Stark shift of oxirane at 80 kV/cm

Treat oxirane (SMILES C1CO1) as a rigid rotor with principal axes a, b and c, ignoring nuclear spin. Its calculated dipole (B3LYP/def2-SVPD) is 1.93 D along the b axis. With no angular momentum about the field, a state is a function of the field's direction n = (x, y, z) in the frame (a, b, c). In GHz, with its rounded rotational constants, a coupling of 0.5034 per D·kV/cm and L = −i n×∇ on the unit sphere,

H = 26 L_x² + 22 L_y² + 14.2 L_z² − 77.7y.

Bound its lowest eigenvalue E, and how well 80 kV/cm orients the dipole. All claims are about this model, not about experiment.

Bounds, including derived ones and any figure marked "at least", are rounded outwards (lower ones down, upper ones up). Gaps and percentages come from the printed bounds.

The field term alone gives E ≥ −77.7. To use the kinetic energy, take Barta's bound E ≥ min Hψ/ψ with ψ = exp(k·n). The linear part of this local energy is (40.2k_y − 77.7)y, when k_x = k_z = 0, and the rest is −26(n×k)_x² − 22(n×k)_y² − 14.2(n×k)_z². Cancelling the linear part, with k ≈ (0, 1.93, 0), proves E ≥ −97.2, worse than before. The better choice k = (0, 1, 0) has

Hψ/ψ ≈ −37.5y − 14.2x² − 26z².

Add 26.01(x² + y² + z² − 1), which is zero, and complete the squares:

11.81x² + 26.01(y − 0.7209)² + 0.01z² − 39.526.

Done in exact fractions, this gives E ≥ −39.53.

From above, k = (0, 1.3, 0) has |⟨n⟩| = coth 2|k| − 1/(2|k|) = 0.626479, with |k| = 1.30000, and energy (0.626479/1.30000)(20.1·1.3² − 77.7·1.3). Hence E ≤ −32.30.

For a convergent ladder, keep the spherical harmonics up to J, and within the rest replace the field term by its minimum, −77.7. That lowers H and leaves only shell J + 1 coupled; higher shells lie above 14.2(J + 2)(J + 3) − 77.7. At J = 0 the coupled levels solve E = −77.7²/[3(−37.50 − E)], the rest of shell 1 lies at −41.50 and −29.70, and the bound is the least of all these.

J | lower | Ritz (upper) | gap/|E| | time
0 | −68 | 0 | 208% | 7 ms
1 | −36.6 | −29.0 | 23% | 6 ms
2 | −32.70 | −32.47 | 0.70% | 6 ms
3 | −32.6266 | −32.6234 | 0.0098% | 7 ms
4 | −32.625909 | −32.625887 | 6.7×10⁻⁵% | 7 ms
5 | −32.625906 | −32.625905 | 3.1×10⁻⁶% | 9 ms

So the exponentials miss E by 21% from below and 1.0% from above, and the ladder passes them at J = 1 and J = 2. Second-order perturbation theory, −(77.7²/40.2)/3 = −50.1, is too low by at least 17. Harmonic libration about the field, with quanta 46.98 and 63.56, gives half their sum less 77.7, or −22.43, too high by at least 10.

E is concave in the field, and its slope against the relative field is −77.7⟨cos⟩, for the angle between dipole and field. At 79.2 and 80.8 kV/cm it is at least −32.1332 and −33.1202, against at most −32.6259 midway. So (−32.1332 + 32.6259)/0.01 ≤ 77.7⟨cos⟩ ≤ (−32.6259 + 33.1202)/0.01, and for oxirane ⟨cos⟩ lies in [0.6341, 0.6362]. The next eigenvalue of this H, 36.2 above E without a field, lies in [20.45629, 20.45631] by the last row's matrices, which is 53.0821 to 53.0823 above it.

Gaps and ratios use the printed bounds unless stated. Intermediate decimals and uncertified values are each rounded from full precision. The comparisons with E use the table's best bounds, which are tighter than the worked exponentials'.